Blume–Capel model on the rhombohedral lattice of chains, with J₁, J₂, J₃, J₄ and D

The infinite rhombohedral lattice of chains consists of the integer points (x, y, z) with x − y ≡ z mod 3, with metric R² = 10x² + 10xy + 10y² + z². Each site has a spin S = 0 or ±1, and H = Σ J SᵢSⱼ + Σ D Sᵢ², counting each pair once, with couplings labelled by symmetry class.

class | R² | example | pairs per site
1 | 9 | (0,0,0) to (0,0,3) | 1
2 | 11 | (0,0,0) to (1,0,1) | 3
3 | 14 | (0,0,0) to (0,1,2) | 3
4 | 26 | (0,0,0) to (1,0,4) | 3

Bound the ground-state energy per site, E₀, for (J₁, J₂, J₃, J₄, D) = (3, −3, −1, 1, 1), (3, −3, 1, 1, 5) and (−5, 3, 2, −1, 1).

With spatial averages Q = ⟨S²⟩ and C = ⟨SᵢSⱼ⟩, the energy per site is E = J₁C₁ + 3J₂C₂ + 3J₃C₃ + 3J₄C₄ + DQ. An inequality that holds in every state of a small cluster can be averaged over all the cluster's symmetry images. That makes it a linear constraint on these moments in any configuration, periodic or not. Below, a, b, c, … are the values on a cluster's sites, in order, and brackets give the classes of their pairs. Each step adds a constraint that the last optimum violates, and minimizes E again. The steps were picked from a wider search, with the final certificate known.

For (3, −3, −1, 1, 1), E = Q + 3C₁ − 9C₂ − 3C₃ + 3C₄. Term by term, E ≥ −18 at the moments (Q, C₁, C₂, C₃, C₄) = (0, −1, 1, 1, −1).
On the pair a (0,0,0), b (1,0,1) [in class 2], the integer N = a−b has ⟨N⟩ = 0 and ⟨N²⟩ = 2Q − 2C₂, so N(N−1) ≥ 0 gives L₁ = Q − C₂ ≥ 0. It was −1 at the last optimum; now linear programming gives E ≥ −17 at (1, −1, 1, 1, −1).
On the triangle a (0,0,0), b (1,0,1), c (0,0,3) [ac in class 1; ab in 2; bc in 3], (2a−3b+c)(2a−3b+c−1) ≥ 0 gives L₂ = 7Q + 2C₁ − 6C₂ − 3C₃ ≥ 0. It was −4; now E ≥ −13 at (1, −1, 1, −1/3, −1).
On (0,0,0), (1,0,1), (0,1,2) [ab, bc in 2; ac in 3], (2b−a−c)(2b−a−c−1) ≥ 0 gives L₃ = 3Q − 4C₂ + C₃ ≥ 0. It was −4/3; now E ≥ −37/3 at (1, −1, 7/9, 1/9, −1).
On the sites of L₂, −ab + ac − bc ≥ −1 in all 3³ states, so L₄ = 1 + C₁ − C₂ − C₃ ≥ 0. It was −8/9; now E ≥ −11 at (1, 1, 1, 1, −1).
On (1,0,−2), (0,0,0), (0,1,2) [ab, bc in 3; ac in 4], a² + c² − ab + 2ac − bc ≥ 0 in all 3³ states, so L₅ = Q − C₃ + C₄ ≥ 0. It was −1; now E ≥ −19/2 at (1, −1/4, 3/4, 0, −1).
On the sites of L₃, −ab + ac − bc ≥ −1 in all 3³ states, so L₆ = 1 − 2C₂ + C₃ ≥ 0. It was −1/2; now E ≥ −8 at (1, −1/2, 1/2, 0, −1).
The certificate is E + 8 = 3L₄ + 3L₅ + 3L₆ + 2(1 − Q), in which no term is negative. From above, a search of periodic cells suggests S = −1 where z ≡ 0, 1, 2, 3 mod 8; otherwise S = +1 (8-site cell). Per cell SᵢSⱼ sums to −4 over 8, 12 over 24, 0 over 24 and −24 over 24 pairs, which matches the optimum, so E₀ = −8.
Relative to the ordering energy (a uniformly random configuration’s energy minus this one’s), 2/3 + 8 = 26/3, the gap went 115%, 104%, 58%, 50%, 35%, 17%, 0, and dropping one constraint reopens it to 35% (L₄), 35% (L₅) or 17% (L₆). For general couplings the multipliers are J₁ on L₄, (−3J₁ − 3J₂ − 6J₃)/2 on L₅, (−J₁ − 3J₂)/2 on L₆, (−3J₁ − 3J₂ − 6J₃ − 2D)/2 on (1 − Q) and (3J₁ + 3J₂ + 6J₃ + 6J₄)/2 on (1 + C₄). Varying J₄ alone, the proof holds for J₄ ≥ 1.

For (3, −3, 1, 1, 5), E = 5Q + 3C₁ − 9C₂ + 3C₃ + 3C₄. With L₁ to L₆, E ≥ −22/3 at (1/3, −1, 0, −1, −1).
On (0,0,0), (1,0,4) [in class 4], a² + b² + 2ab ≥ 0 in all 3² states, so L₇ = Q + C₄ ≥ 0. It was −2/3; now E ≥ −53/9 at (5/9, −1, 1/3, −1/3, −5/9).
On the sites of L₂, a² + c² − ab + 2ac − bc ≥ 0 in all 3³ states, so L₈ = 2Q + 2C₁ − C₂ − C₃ ≥ 0. It was −8/9; now E ≥ −5 at (1/2, −1, 0, −1, −1/2).
On the sites of L₅, a² + c² + ab + 2ac + bc ≥ 0 in all 3³ states, so L₉ = Q + C₃ + C₄ ≥ 0. It was −1; now E ≥ −9/2 at (3/4, −1/2, 1/2, 0, −3/4).
The certificate is E + 9/2 = L₄ + (7/2)L₆ + (3/2)L₇ + L₈ + (3/2)L₉. Take S = 0 where z ≡ 0, 4 mod 8; S = −1 for 1, 2, 3; otherwise S = +1 (8-site cell). Per cell SᵢSⱼ sums to −4 over 8, 12 over 24, 0 over 24 and −18 over 24 pairs, which matches the optimum, so E₀ = −9/2.
Relative to the ordering energy, 10/3 + 9/2 = 47/6, the gap went 36%, 18%, 6.4%, 0, and dropping one constraint reopens it to 3.2% (L₄), 24% (L₆), 5.0% (L₈) or 6.4% (L₉). Dropping just L₇ costs nothing. The simpler choice of S = 0 where z ≡ 0 mod 7; S = −1 for 4, 5, 6; otherwise S = +1 (7-site cell) has moments (6/7, −5/7, 3/7, −1/7, −5/7), so the certificate's nonzero term is L₇ = 1/7, and it lies (3/2)·(1/7) = 3/14 above the lower bound.

For (−5, 3, 2, −1, 1), E = Q − 5C₁ + 9C₂ + 6C₃ − 3C₄. With L₁ to L₉, E ≥ −23 at (0, 1, −1, −1, 1).
On (0,0,0), (0,0,3) [in class 1], (b−a)(b−a−1) ≥ 0 gives L₁₀ = Q − C₁ ≥ 0. It was −1; now E ≥ −22 at (1, 1, −1, −1, 1).
On the sites of L₃, ab + ac + bc ≥ −1 in all 3³ states, so L₁₁ = 1 + 2C₂ + C₃ ≥ 0. It was −2; now E ≥ −13 at (1, 1, 0, −1, 1).
On (0,0,−3), (0,0,0), (1,0,1) [ab in 1; bc in 2; ac in 4], −ab − ac + bc ≥ −1 in all 3³ states, so L₁₂ = 1 − C₁ + C₂ − C₄ ≥ 0. It was −1; now E ≥ −10 at (1, 1, 0, −1, 0).
On the sites of L₅, a² + 2b² + c² + 3ab + 2ac + 3bc ≥ 0 in all 3³ states, so L₁₃ = 2Q + 3C₃ + C₄ ≥ 0. It was −1; now E ≥ −44/5 at (1, 1, −1/5, −3/5, −1/5).
On the sites of L₅, ab + ac + bc ≥ −1 in all 3³ states, so L₁₄ = 1 + 2C₃ + C₄ ≥ 0. It was −2/5; now E ≥ −33/4 at (3/4, 3/4, −1/4, −1/2, 0).
On the sites of L₁₂, a² + b² − 2ab − ac + bc ≥ 0 in all 3³ states, so L₁₅ = 2Q − 2C₁ + C₂ − C₄ ≥ 0. It was −1/4; now E ≥ −41/5 at (4/5, 3/5, −1/5, −3/5, 1/5).
The certificate is E + 41/5 = (21/10)L₁₁ + (23/5)L₁₂ + (3/10)L₁₃ + (3/2)L₁₄ + (1/5)L₁₅. Take S = 0 where z ≡ 0, 5 mod 10; S = −1 for 1, 4, 7, 8; otherwise S = +1 (10-site cell). Per cell SᵢSⱼ sums to 6 over 10, −6 over 30, −18 over 30 and 6 over 30 pairs, which matches the optimum, so E₀ = −41/5.
Relative to the ordering energy, 2/3 + 41/5 = 133/15, the gap went 167%, 156%, 54%, 20%, 6.8%, 0.56%, 0, and dropping one constraint reopens it to 43% (L₁₁), 26% (L₁₂), 3.4% (L₁₃), 6.8% (L₁₄) or 0.56% (L₁₅). As C₂ = −1/5 + (3/5)L₁₁ − (2/5)L₁₂ − (1/5)L₁₃ + (1/5)L₁₅, any configuration within ε of E₀ has −1/5 − (2/3)ε ≤ C₂ ≤ −1/5 + ε.

The searches whose results were kept took 0.6 s.